Two qubits with ZZ coupling, and one mode with rotating-wave coupling

With Pauli matrices X, Y, Z and an untruncated oscillator a, in units of a's quantum,
H = 1.5(Z₁ + Z₂) + 0.25Z₁Z₂ + a†a + [(0.8(X₁ + X₂) − 0.8i(Y₁ + Y₂))a† + h.c.].
Bound the ground energy E from below, by sums of squares and by constraints on the ground state's moments.

Bounds are rounded outwards (lower ones down, upper ones up). Gaps and percentages come from the printed numbers.

H is real and commutes with Z₁Z₂(−1)^(a†a) and the relabelling (2 → 1, 1 → 2). A Ritz state with up to 2 quanta gives E ≤ −3.59596, which is S ≈ 0.846 below the uncoupled level at −2.750. Dropping the square A†A with A = 0.8(X₁ + X₂) − 0.8i(Y₁ + Y₂) + a leaves −2.56 + 0.22(Z₁ + Z₂) − 1.28(X₁X₂ + Y₁Y₂) + 0.25Z₁Z₂, so E ≥ −5.3700, a gap of 2.1 S.

Any other squares A†A may be dropped too, if what remains acts on the qubits alone. Letting A combine a, a† and qubit operators of the same symmetry gives −4.2591, closing 63% of that gap. Further terms in A, the best pair first, with the runners-up in brackets:
Z₁Z₂a and Z₁Z₂a†: −3.6635, 96% closed (in their place, the pair with X₁X₂a would reach about −4.0043 and that with Y₁Y₂a −4.0043).
(Z₁a + Z₂a) and (Z₁a† + Z₂a†): −3.6087, 99% closed (in their place, the pair with X₁X₂a would reach about −3.6635 and that with (i(X₁Y₂a + Y₁X₂a)) −3.6635).

Pruned and rounded, such a certificate is H = R + Σ Qᵢⱼvᵢ†vⱼ, with Q positive semidefinite and given by its lower triangle:
v = (X₁ + X₂, i(Y₁ + Y₂), X₁Z₂ + Z₁X₂, i(Y₁Z₂ + Z₁Y₂), a, a†, Z₁Z₂a, Z₁Z₂a†),
Q = [0.344; −0.286, 0.344; 0.089, −0.146, 0.344; −0.146, 0.089, −0.286, 0.344; 0.357, −0.357, 0.043, −0.043, 0.435; 0.043, 0.043, −0.043, −0.043, 0, 0.065; −0.043, 0.043, −0.357, 0.357, 0.065, 0, 0.435; −0.043, −0.043, 0.043, 0.043, 0, −0.065, 0, 0.065].
Expanding reproduces H's terms with oscillators, here up to adjoints and relabelling:
X₁a: 0.357 + 0.043 + 0.357 + 0.043 = 0.8
iY₁a: 0.357 + 0.043 + 0.357 + 0.043 = 0.8
a†a: 0.435 + 0.065 + 0.435 + 0.065 = 1
X₁Z₂a: 0.043 − 0.043 + 0.043 − 0.043 = 0
iY₁Z₂a: 0.043 − 0.043 + 0.043 − 0.043 = 0
Z₁Z₂a†a: 2·0.065 − 2·0.065 = 0
What remains is R = −2.882 − 0.792(X₁X₂ + Y₁Y₂) − 0.788Z₁Z₂, whose lowest eigenvalue gives E ≥ −3.678. This short version closes 95% of the first gap.

Allowing every A that is linear in the oscillator is the same as minimizing ⟨H⟩ over moments of degree 2 with all ⟨A†A⟩ ≥ 0, and gives −3.6087. An eigenstate also has ⟨[H, O]⟩ = 0.
A ground state has ⟨O†[H, O]⟩ ≥ 0 as well, since O cannot lower its energy. One case limits the fourth moment:
O = a²: ⟨1.6(X₁a†²a + X₂a†²a) − 1.6i(Y₁a†²a + Y₂a†²a) + 2a†²a²⟩ ≤ 0.

With O running over the products whose commutator fits the degree, and ⟨Oᵢ†[H, Oⱼ]⟩ a positive matrix, these constraints leave the bound at −3.6087, a gap of 0.015 S, both at degree 2 (19 moments, 30 ms) and at degree 4 (44 moments, 0.1 s). The solver was too inaccurate to tell whether they give more. The solver's residuals are bounded with the ground state's ‖aᵏψ‖ ≤ 3.2ᵏ, which follows from taking those powers for O. Maximizing ⟨H⟩ under all the constraints gives E ≤ −3.29 with no trial state.

With ⟨H⟩ held below the Ritz bound, the squares and commutators of degree 4, with the limits on fourth moments, enclose these moments of the equal mixture of ground states:
moment | optimum with squares of degree 2 (uncertified) | proved
⟨Z₁⟩ | −0.449 | [−0.49, −0.41]
⟨Z₁Z₂⟩ | 0.130 | [0.10, 0.16]
⟨X₁a⟩ | −0.641 | [−0.81, −0.48]
⟨iY₁a⟩ | −0.641 | [−0.81, −0.48]
⟨a²⟩ | within 1e-4 of 0 | [−0.47, 0.47]
⟨a†a⟩ | 1.809 | [1.48, 2.17]